Bounds on the spin states of a linear bridge between formally e_g² and e_g³ ions

The cluster has five orbitals and seven electrons, with model parameters in eV:
- ion A: orbitals z² and x²−y² at ε = −9; U = 8, J = 1
- ligand L: orbital z at ε = −4; U = 4
- ion B: orbitals z² and x²−y² at ε = −14, with z² raised by 0.5; U = 8, J = 1
Each atom has Σ εᵢnᵢ + U Σ nᵢ↑nᵢ↓, plus Kanamori's (U − 5J/2)nᵢnⱼ − 2J Sᵢ·Sⱼ + J(c†ᵢ↑c†ᵢ↓cⱼ↓cⱼ↑ + h.c.) for each pair of its orbitals. The hopping −t Σσ (c†ᵢσ cⱼσ + h.c.) has t = 1.5 for A(z²)–L(z) and B(z²)–L(z).

E(S) is this finite model's lowest energy with total spin S, measured from −39.5 eV, the rounded minimum without hopping. Which spin is lowest, and how much of the Hilbert space does a proof need?

Bounds are rounded outwards (lower ones down, upper ones up, after a tiny safety margin that can shift even round values). Differences and percentages come from the printed numbers.

Write n(s) for an atom with n electrons and spin s. The atomic multiplets used below are
- A: 1(1/2) at −9; 2(1) at −13; 2(0) at −11; 3(1/2) at −8
- L: 0(0) at 0; 1(1/2) at −4; 2(0) at −4
- B: 2(0) at −20.618 and −18.382; 3(1/2) at −22.5; 4(0) at −17

Sort the states of spin S into classes by the multiplet on each atom. If a state's parts have lengths xₖ, then ⟨H⟩ ≥ Σ fₖxₖ² − 2Σ τₖₗxₖxₗ, where fₖ is class k's atomic energy and τₖₗ, for l < k, is the norm of the hopping between two classes. So this comparison matrix's lowest eigenvalue bounds E(S) from below. H also conserves the parity of the electron count in each of {A(z²), L(z), B(z²)}, A(x²−y²) and B(x²−y²), so each parity sector can have its own matrix, and E(S) is at least the least of their bounds. Numerically a lowest state lies in (even, odd, even) for S = 1/2 and 3/2. There the matrix has nine classes for S = 1/2 and three classes for S = 3/2.

class | A L B | f | τ to earlier rows, S = 1/2 | τ to earlier rows, S = 3/2 | x² at the bound, S = 1/2 | true weight
1 | 2(1) 2(0) 3(1/2) | 0 | – | – | 0.781 | 0.848
2 | 2(0) 2(0) 3(1/2) | 2 | – | no such state | 0.036 | 0.0007
3 | 3(1/2) 1(1/2) 3(1/2) | 5 | 1.50 to 1, 1.50 to 2 | 1.50 to 1 | 0.107 | 0.078
4 | 2(1) 1(1/2) 4(0) | 5.5 | 1.50 to 1 | 1.50 to 1 | 0.058 | 0.062
5 | 3(1/2) 2(0) 2(0) | 6.882 | 1.80 to 3 | no such state | 0.006 | 0.004
6 | 2(0) 1(1/2) 4(0) | 7.5 | 1.50 to 2 | no such state | 0.003 | 0.0004
7 | 3(1/2) 2(0) 2(0) | 9.118 | 1.12 to 3 | no such state | 0.001 | 0.0008
8 | 1(1/2) 2(0) 4(0) | 9.5 | 1.84 to 4, 1.06 to 6 | no such state | 0.002 | 0.002
9 | 3(1/2) 0(0) 4(0) | 14.5 | 2.12 to 3, 1.84 to 4, 1.06 to 6 | no such state | 0.006 | 0.004

With their entries unrounded, the matrices' lowest eigenvalues are at least −0.964 and −0.752. Next, keep all states below a cut in f. Alone they give an upper bound. Keeping their coupling to the rest, whose own block is replaced by floors from its comparison matrix, gives a lower bound. For S = 1/2 the cuts keep 2, 6, 19, 30 and 33 of 40 states. The last row is a verified diagonalization, and the others took 0.1 s in all.

method | E(1/2) | E(3/2)
classes by charge alone | ≥ −1.318 | ≥ −0.777
classes by multiplet | ≥ −1.056 | ≥ −0.752
classes by multiplet and parity | ≥ −0.964 | ≥ −0.752
cut at 1 eV | [−0.964, 0.001] | [−0.752, 0.001]
cut at 3 eV | [−0.964, 0.001] | [−0.752, 0.001]
cut at 6 eV | [−0.862, −0.751] | [−0.752, −0.751]
cut at 10 eV | [−0.859, −0.796] | [−0.752, −0.751]
cut at 16 eV | [−0.859, −0.858] | [−0.752, −0.751]
all states | [−0.8585, −0.8584] | [−0.7512, −0.7511]

For S = 1/2 the multiplet bound in the sector shown misses the last row's upper end by 0.1056 eV, or 12% of |E(1/2)|, which measures the gain from hopping. Making the true state's couplings between classes all negative changes nothing, so the slack comes from its parts not attaining the norms and floors. The ground state is a doublet, and the quartet is 107.2 to 107.4 meV higher. Given its upper bound, the rows down to classes by charge alone already exclude the other spin shown.

With every hopping scaled, the bound by multiplet and parity and a numerical eigenvector give these brackets.

factor | E(1/2) | E(3/2) | width/|E(1/2)|
0.25 | [−0.05420, −0.05370] | [−0.05316, −0.05315] | 0.93%
0.5 | [−0.2227, −0.2148] | [−0.20661, −0.20660] | 3.7%
1.5 | [−2.258, −1.915] | [−1.50169, −1.50168] | 18%
2 | [−3.929, −3.324] | [−2.36600, −2.36599] | 18%